Linear HHeH³⁺ along a magnetic field of 1.2e9 T

Nuclei of charges 1, 2 and 1 are fixed on the z axis at −0.1, 0 and 0.1, at distances r₁, r₂ and r₃ from the electron. In atomic units the nonrelativistic electron has H = ½(p + A)² − 2500 − 1/r₁ − 2/r₂ − 1/r₃, with A = 2500(−y, x, 0), so B = 5000, and the lowest Landau level is at 0. In the 3D continuum, enclose E, the lowest level with L_z = −3.

Bounds, including those on constants and percentages, are rounded outwards (lower ones down, upper ones up), as are the least and greatest depths. Gaps and percentages come from the printed numbers.

A share 0.01 of p²/2 holds the united charge's level n = 4 at −0.5/0.01, and lowers the Landau level by 10000(1 − √0.99) ≈ 50.1, so E ≥ −101.

The Landau level n costs 5000n. Let Vₙ(z) be the attraction's element between levels 0 and n. A unit charge at the origin has V₀ = 50·[(15 − 18ζ² + 12ζ⁴ − 8ζ⁶)g + 30ζ − 16ζ³ + 8ζ⁵]/48, with ζ = 50·|z| and g = √π exp(ζ²) erfc ζ. That peaks at (5/16)√(2500π) ≤ 27.7, where (Vₙ/V₀)² = 1/16, 9/640 and 5/1024 for n = 1, 2, 3, and falls as 1/|z| − 0.0008/|z|³. On n ≥ 1, a computed matrix norm gives 1/r ≤ 0.43n√B, so the attraction uses at most 4·0.43/√5000 ≤ 0.025 of those levels' cost. Completing the square on them puts E between the lowest levels of the 1D wells V₀ (of all the nuclei) and
  W = V₀ + Y/0.975,  Y = Σ Vₙχₙ over all n ≥ 1.
Freezing z gives χₙ = Vₙ/(5000n), and Schur's test allows the smoothed χₙ = (5000n + ½p_z²)⁻¹Vₙ. The table's Y is summed from unrounded Vₙ.
z | axial attraction | V₀ | V₁ | V₂ | frozen Y | smoothed Y
0 | ∞ | 74.0 | 14.5 | 6.6 | 0.048 | 0.041
0.05 | 66.7 | 53.9 | 4.36 | 0.80 | 0.0039 | 0.0044
0.1 | ∞ | 51.2 | 7.58 | 3.3 | 0.013 | 0.011
0.11 | 123 | 48.2 | 6.57 | 2.7 | 0.0095 | 0.0087
0.12 | 71.2 | 44.0 | 4.84 | 1.6 | 0.0050 | 0.0050
0.14 | 43.5 | 35.9 | 2.34 | 0.49 | 0.0011 | 0.0013
0.18 | 27.2 | 25.6 | 0.673 | 0.058 | 9.1e-5 | 1.0e-4
0.3 | 14.2 | 14.0 | 0.0813 | 0.0014 | 1.3e-6 | 1.4e-6
0.9 | 4.47 | 4.47 | 0.00227 | 2.8e-6 | 1.0e-9 | 1.0e-9

The nodes of u″ = −q²u, q² = 2(depth + ε), count the levels below ε. Take ε = −42.6 with the frozen W's greatest depth in each step, and ε = −36.4 with V₀'s least. Start from u′(0) = 0, by symmetry, and carry q and u′/u unrounded.
z | greatest | q | final u′/u | least | q | final u′/u
0 to 0.015 | 74.1 | 7.94 | −0.949 | 69.2 | 8.10 | −0.989
0.015 to 0.026 | 69.3 | 7.31 | −1.55 | 63.2 | 7.32 | −1.60
0.026 to 0.038 | 63.4 | 6.45 | −2.09 | 57.7 | 6.53 | −2.15
0.038 to 0.05 | 57.8 | 5.51 | −2.52 | 53.8 | 5.90 | −2.64
0.05 to 0.09 | 54 | 4.77 | −3.84 | 51.3 | 5.46 | −4.31
0.09 to 0.12 | 52 | 4.34 | −4.98 | 43.9 | 3.87 | −5.47
0.12 to 0.13 | 44.1 | 1.73 | −5.27 | 39.7 | 2.57 | −5.86
0.13 to 0.15 | 39.8 | 2.37i | −5.77 | 32.6 | 2.76i | −6.47
0.15 to 0.19 | 32.8 | 4.43i | −6.47 | 23.8 | 5.02i | −7.35
0.19 to 0.25 | 24 | 6.10i | −6.91 | 17.1 | 6.21i | −8.87
Beyond 0.25 the depths 17.2 and 0 add a node if u′/u < −7.13 and −8.53. With 0 and 1 nodes in z > 0, −42.6 ≤ E ≤ −36.4.

With fine steps, and χ₁ to χ_N smoothed and used in the trial f(z)(|0⟩ + Σχₙ|n⟩):
N | lower | upper | gap/binding | seconds
0 | −39.808 | −39.795 | 0.033% | 0.6
1 | −39.8070 | −39.8041 | 0.0073% | 0.7
3 | −39.8069 | −39.8048 | 0.0053% | 0.6
10 | −39.8069 | −39.8048 | 0.0053% | 0.6
Relative gaps use the electron's binding energy at the best upper bound, 39.8048, or about 1080 eV. The adiabatic approximation, which keeps V₀ alone, has its level between −39.7973 and −39.7956. So the fine steps account for a gap of at most 0.0043%, and that approximation misses between 0.018% and 0.029% of the binding. The binding energy is overstated 2.5 times by the shared kinetic energy.

The adiabatic state has ⟨V₀⟩ ≈ 48.9 and √⟨z²⟩ ≈ 0.122 (uncertified), and rms distance from the axis √(8/5000) ≈ 0.0400.

At spacing R the nuclei repel with (9/2)/R:
R | E from | to | total from | to
0.025 | −45.835 | −45.832 | 134.165 | 134.168
0.05 | −44.132 | −44.128 | 45.868 | 45.872
0.075 | −42.002 | −41.999 | 17.998 | 18.001
0.1 | −39.807 | −39.804 | 5.193 | 5.196
0.15 | −35.803 | −35.800 | −5.803 | −5.800
0.2 | −32.536 | −32.533 | −10.036 | −10.033
0.4 | −25.083 | −25.080 | −13.833 | −13.830
These points don't bracket a minimum. A lone He⁺ with L_z = −3 has its lowest level between −18.529 and −18.526, below every total here.